A ring of 11 squares around 1/4 of a flux quantum

A B C D
E ○ F ·
G H I ·
J K · ·

A flux f = 1/4 threads the hole ○, and the lettered unit squares are field-free, with Neumann walls. Bound the lowest eigenvalue λ₁ of the continuum magnetic Laplacian.

Bounds, including those on the difference between two levels, are rounded outwards (lower ones down, upper ones up). Gaps and that difference come from the printed bounds.

For an upper bound, let ψ have constant modulus, and let its phase change only across the strips from the hole to the outside: B, E and F of length 1; HK of length 2. They add like resistors, to Σ1/length = 7/2, so λ₁ ≤ (π/2)²/(11×7/2) ≤ 0.0641.

From below, split ψ into its means on the squares and a remainder, which costs at least π². That gives 1/λ₁ ≤ 1/a + 1/π², where a is the lowest level of the squares' graph Laplacian, with the phase π/2 on GH and JK. Less 0.0284, that matrix has these Gaussian pivots:

square | neighbours | diagonal | pivot
A | B E | 1.9716 | 1.972
B | A C | 1.9716 | 1.464
C | B D F | 2.9716 | 2.289
D | C | 0.9716 | 0.535
E | A G | 1.9716 | 1.193
F | C I | 1.9716 | 1.114
G | E H J | 2.9716 | 2.086
H | G I K | 2.9716 | 2.492
I | F H | 1.9716 | 0.648
J | G K | 1.9716 | 1.321
K | H J | 1.9716 | 0.00098

All 11 are positive, so a > 0.0284 and λ₁ ≥ 0.0283. On Crouzeix–Raviart triangles of diameter h:

h | edges | Liu's bound | linear Ritz | gap/Ritz | time
1 | 76 | 0.0323 | 0.0431 | 25% | 8 ms
1/2 | 284 | 0.0349 | 0.0393 | 11% | 10 ms
1/4 | 1096 | 0.0360 | 0.0379 | 5.0% | 30 ms
1/8 | 4304 | 0.03658 | 0.03727 | 1.9% | 0.1 s

Given Liu's bound on a higher level, Lehmann–Goerisch with quartic elements encloses two.

f | graph bound | given | λ₁ | λ₂ | strips' bound
1/12 | 0.00320 | λ₃ ≥ 0.712 | 0.004169 to 0.004170 | 0.3724 to 0.3725 | π²/1386 ≤ 0.00713
1/6 | 0.0126 | λ₃ ≥ 0.737 | 0.01657 to 0.01659 | 0.3382 to 0.3384 | 2π²/693 ≤ 0.0285
1/4 | 0.0283 | λ₃ ≥ 0.766 | 0.03691 to 0.03693 | 0.2928 to 0.2929 | π²/154 ≤ 0.0641
1/3 | 0.0496 | λ₃ ≥ 0.792 | 0.06452 to 0.06453 | 0.2436 to 0.2437 | 8π²/693 ≤ 0.114
5/12 | 0.0754 | λ₃ ≥ 0.809 | 0.09762 to 0.09764 | 0.1962 to 0.1964 | 25π²/1386 ≤ 0.179
1/2 | 0.0959 | λ₃ ≥ 0.815 | 0.1225 to 0.1226 | 0.1664 to 0.1665 | 2π²/77 ≤ 0.257

At f = 1/2 they avoid crossing by 0.0438 to 0.0440, and the lower quartic state has these probabilities, in percent and uncertified:

 1.3  0.4  3.4  5.0
 5.9    ○  7.7    ·
13.4 14.6 12.9    ·
17.7 17.7    ·    ·